Building Bazley's bound for ¹A₁, ³B₂ and ³A₁ in two electrons on charges 1/2, 1 and 1/2 (isosceles triangle with apex angle 120°, R = 2 bohr)

Two electrons move in the continuum around fixed point charges: X(1) and X(3) are each a distance R from X(2), at an angle of 120°, where R = 2. In atomic units Ĥ = h₁ + h₂ + 1/r₁₂, with h = −∇²/2 − (1/2)/r_X(1) − 1/r_X(2) − (1/2)/r_X(3). Energies omit the Coulomb energy among the centres, 2·(1/2)/2 + (1/4)/3.464 ≈ 0.572. The point group is C2v, with X(1) at (0, 1.73, −0.50), X(2) at (0, 0, 0.50) and X(3) at (0, −1.73, −0.50). In each of the sectors ¹A₁ (totally symmetric), ³B₂ (transforming like y) and ³A₁, the levels are E₀ ≤ E₁ ≤ …, with each multiplet counted once. Which configurations carry the lower bound on E₀?

Bounds are rounded outwards (lower ones down, upper ones up). Gaps and percentages come from the printed numbers.

The states of h below −0.097 are counted by the eigenvalues above 1 of its Birman–Schwinger kernel. Expanding that in 1518 Sturmians, with a bound on the rest, shows that eigenvalue number 31 is at most 0.934, so there are only 30: 13×a₁ + 7×b₂ + 7×b₁ + 3×a₂. Gaussian orbitals |i⟩ approximate those, and 5×a₁ + 3×b₂ + a₂ + 2×b₁ more, marked °, allow for correlation. Bounds on their residuals prove h ≥ Σ eᵢ|i⟩⟨i| − 0.097(1 − P), where P projects on all 41. These are the main ones used below, with their radius about the centre of charge, their mean inverse distance from each kind of centre (which shows where they sit) and their e:

orbital | √⟨r²⟩ | ⟨1/r_X(1)⟩ | ⟨1/r_X(2)⟩ | e
1a₁ | 1.59 | 0.52 | 1.03 | −0.9983
1b₂ | 2.83 | 0.53 | 0.44 | −0.5300
2a₁ | 3.13 | 0.40 | 0.47 | −0.4514
3a₁ | 4.4 | 0.27 | 0.37 | −0.3532
4a₁ | 5.2 | 0.27 | 0.24 | −0.2423
2b₂ | 5.6 | 0.23 | 0.23 | −0.2299
3b₂ | 6.7 | 0.21 | 0.20 | −0.2212
5a₁ | 6.0 | 0.20 | 0.21 | −0.2109
6a₁ | 7.2 | 0.18 | 0.20 | −0.2052
7a₁ | 9.0 | 0.15 | 0.18 | −0.1757
13a₁ | 15 | 0.09 | 0.11 | −0.1050
9b₂° | 5.9 | 0.57 | 0.37 | −0.0186
17a₁° | 6.0 | 0.35 | 0.68 | 0.0185
18a₁° | 2.7 | 0.48 | 1.25 | 0.2545

Without repulsion a configuration has its bare energy, the sum of its e. A state with an electron outside P is only known to lie above −0.9983 − 0.097 = −1.0953, a ceiling on every bound from these orbitals. Bazley's projection restores part of the repulsion: by Cauchy–Schwarz, 1/r₁₂ is at least the operator that is (Q r₁₂ Q)⁻¹ on a set Q of configurations and 0 elsewhere, so that replacement lowers every level. A bound is set either by an eigenvalue of the matrix inside Q or by something left outside. Q starts from the lowest configuration. Each later step adds the lowest one outside if that holds the bound down, and otherwise the one that gains most at that step. The first few give a certificate: with their bare energies D on a diagonal and a rounded matrix M ≥ Q r₁₂ Q, completing squares in D + M⁻¹ − x leaves as many negative ones as there are eigenvalues below x. That is done with the exact M⁻¹ and shown rounded, without terms under 0.0005, and rounding M and x can leave it a little below the table's row for the same configurations. The conclusions use each table's last row, and not these short certificates.

¹A₁ has 18·19/2 (a₁⊗a₁) + 10·11/2 (b₂⊗b₂) + 9·10/2 (b₁⊗b₁) + 4·5/2 (a₂⊗a₂) = 281 configurations. From above, 256 correlated Gaussians give −1.4424, which leaves 0.5542 to recover from bare (1a₁)².

added to Q | its bare energy | bound set by | E₀ ≥ | recovered
(1a₁)² | −0.9983 − 0.9983 = −1.9966 | Q's matrix | −1.4991 | 89.8%
1a₁ 3a₁ | −0.9983 − 0.3532 = −1.3515 | Q's matrix | −1.4927 | 90.9%
1a₁ 17a₁° | −0.9983 + 0.0185 = −0.9798 | Q's matrix | −1.4889 | 91.6%
(1b₂)² | −0.5300 − 0.5300 = −1.0600 | Q's matrix | −1.4855 | 92.2%
1a₁ 7a₁ | −0.9983 − 0.1757 = −1.1740 | Q's matrix | −1.4833 | 92.6%
1a₁ 13a₁ | −0.9983 − 0.1050 = −1.1033 | Q's matrix | −1.4813 | 93.0%
(2a₁)² | −0.4514 − 0.4514 = −0.9028 | Q's matrix | −1.4794 | 93.3%
all 281 |  | Q's matrix | −1.4585 | 97.1%

For the first three, with x = −1.492:

rows of M | rows of M⁻¹, to four decimals | diagonal of D + M⁻¹ − x
2.02  −0.54  −0.28 | 0.5209  0.0737  0.0447 | 0.0163
−0.54  4.22  −0.66 | 0.0737  0.2531  0.0431 | 0.3936
−0.28  −0.66  4.35 | 0.0447  0.0431  0.2393 | 0.7515

The quadratic form is about 0.752(v₃ + 0.059v₁ + 0.057v₂)² + 0.391(v₂ + 0.182v₁)² + 0.0008v₁². Outside Q nothing is below 1a₁ 2a₁ at −1.4497, so E₀ ≥ −1.492, against the table's −1.4889.

³B₂ has 18·10 (a₁⊗b₂) + 9·4 (b₁⊗a₂) = 216 configurations. From above, 256 correlated Gaussians give −1.2072, which leaves 0.3211 to recover from bare 1a₁ 1b₂.

added to Q | its bare energy | bound set by | E₀ ≥ | recovered
1a₁ 1b₂ | −0.9983 − 0.5300 = −1.5283 | 1a₁ 2b₂ | −1.2282 | 93.5%
1a₁ 2b₂ | −0.9983 − 0.2299 = −1.2282 | Q's matrix | −1.2261 | 94.1%
1b₂ 3a₁ | −0.5300 − 0.3532 = −0.8832 | Q's matrix | −1.2221 | 95.4%
1a₁ 9b₂° | −0.9983 − 0.0186 = −1.0169 | Q's matrix | −1.2212 | 95.6%
1b₂ 2a₁ | −0.5300 − 0.4514 = −0.9814 | Q's matrix | −1.2204 | 95.9%
1b₂ 17a₁° | −0.5300 + 0.0185 = −0.5115 | Q's matrix | −1.2196 | 96.1%
1b₂ 4a₁ | −0.5300 − 0.2423 = −0.7723 | 1a₁ 3b₂ | −1.2195 | 96.2%
all 216 |  | Q's matrix | −1.2101 | 99.1%

For the first three, with x = −1.224:

rows of M | rows of M⁻¹, to four decimals | diagonal of D + M⁻¹ − x
3.32  −0.18  −0.59 | 0.3078  0.0090  0.0341 | 0.0035
−0.18  5.39  0.20 | 0.0090  0.1861  −0.0061 | 0.1819
−0.59  0.20  5.27 | 0.0341  −0.0061  0.1938 | 0.5346

The quadratic form is about 0.535(v₃ + 0.064v₁ − 0.011v₂)² + 0.182(v₂ + 0.052v₁)² + 0.0008v₁². Outside Q nothing is below 1a₁ 3b₂ at −1.2195, so E₀ ≥ −1.224, against the table's −1.2221.

³A₁ has 18·17/2 (a₁⊗a₁) + 10·9/2 (b₂⊗b₂) + 9·8/2 (b₁⊗b₁) + 4·3/2 (a₂⊗a₂) = 240 configurations. From above, 256 correlated Gaussians give −1.1559, which leaves 0.2938 to recover from bare 1a₁ 2a₁.

added to Q | its bare energy | bound set by | E₀ ≥ | recovered
1a₁ 2a₁ | −0.9983 − 0.4514 = −1.4497 | 1a₁ 3a₁ | −1.3515 | 33.4%
1a₁ 3a₁ | −0.9983 − 0.3532 = −1.3515 | 1a₁ 4a₁ | −1.2406 | 71.2%
1a₁ 4a₁ | −0.9983 − 0.2423 = −1.2406 | 1a₁ 5a₁ | −1.2092 | 81.9%
1a₁ 5a₁ | −0.9983 − 0.2109 = −1.2092 | 1a₁ 6a₁ | −1.2035 | 83.8%
1a₁ 6a₁ | −0.9983 − 0.2052 = −1.2035 | 1a₁ 7a₁ | −1.1740 | 93.8%
1a₁ 7a₁ | −0.9983 − 0.1757 = −1.1740 | Q's matrix | −1.1681 | 95.8%
2a₁ 3a₁ | −0.4514 − 0.3532 = −0.8046 | Q's matrix | −1.1664 | 96.4%
2a₁ 17a₁° | −0.4514 + 0.0185 = −0.4329 | Q's matrix | −1.1656 | 96.7%
1a₁ 18a₁° | −0.9983 + 0.2545 = −0.7438 | Q's matrix | −1.1650 | 96.9%
all 240 |  | Q's matrix | −1.1579 | 99.3%

For the first five, with x = −1.171:

rows of M | rows of M⁻¹, to four decimals | diagonal of D + M⁻¹ − x
3.51  −0.15  −0.29  −0.25  −0.75 | 0.2937  0.0088  0.0138  0.0107  0.0305 | 0.0150
−0.15  4.37  0.19  −0.04  0.11 | 0.0088  0.2296  −0.0078  0.0022  −0.0024 | 0.0491
−0.29  0.19  5.16  0.12  0.36 | 0.0138  −0.0078  0.1955  −0.0030  −0.0084 | 0.1259
−0.25  −0.04  0.12  5.89  0.30 | 0.0107  0.0022  −0.0030  0.1706  −0.0061 | 0.1324
−0.75  0.11  0.36  0.30  6.92 | 0.0305  −0.0024  −0.0084  −0.0061  0.1486 | 0.1161

The quadratic form is about 0.132(v₄ + 0.081v₁ + 0.017v₂ − 0.023v₃ − 0.046v₅)² + 0.126(v₃ + 0.112v₁ − 0.062v₂ − 0.068v₅)² + 0.115(v₅ + 0.277v₁ − 0.024v₂)² + 0.0485(v₂ + 0.212v₁)² + 0.0015v₁². Outside Q nothing is below 1a₁ 7a₁ at −1.1740, so E₀ ≥ −1.174.

Taking out of the full Q every configuration with an orbital of one symmetry lowers the bounds by:

orbitals | ¹A₁ | ³B₂ | ³A₁
a₁ | 0.5381 (to bare (1a₁)²) | 0.3182 (to bare 1a₁ 1b₂) | 0.2918 (to bare 1a₁ 2a₁)
b₂ | 0.0088 | 0.3182 (to bare 1a₁ 1b₂) | 0.0021
b₁ | 0.0057 | 0.0012 | 0.0012
a₂ | 0.0003 | 0.0012 | under 0.0001

The full bounds took 20 s. In the vector that attains each (uncertified), the slack comes from the projected repulsion and from replacing h by e. Those two parts reach from the unrounded bound up to that vector's own true energy, and so need not add up to the gap to the Gaussians' upper bound. That gap is also given relative to the ionization energy (the ion's ground energy, from a separate trial function, less this level's upper bound: −0.998 + 1.442 = 0.444 for ¹A₁, −0.998 + 1.207 = 0.209 for ³B₂, −0.998 + 1.155 = 0.157 for ³A₁).

sector | leading weights | true − projected repulsion | ⟨h₁ + h₂⟩ − bare | gap
¹A₁ | (1a₁)² 0.898, 1a₁ 3a₁ 0.049, 1a₁ 2a₁ 0.027 | 0.4829 − 0.4648 = 0.0181 | 0.0029 | 0.0161 (3.6%)
³B₂ | 1a₁ 1b₂ 0.923, 1a₁ 3b₂ 0.052, 1b₂ 3a₁ 0.0063 | 0.2897 − 0.2878 = 0.0019 | 0.0020 | 0.0029 (1.4%)
³A₁ | 1a₁ 2a₁ 0.784, 1a₁ 6a₁ 0.101, 1a₁ 3a₁ 0.061 | 0.2458 − 0.2444 = 0.0014 | 0.0015 | 0.0020 (1.3%)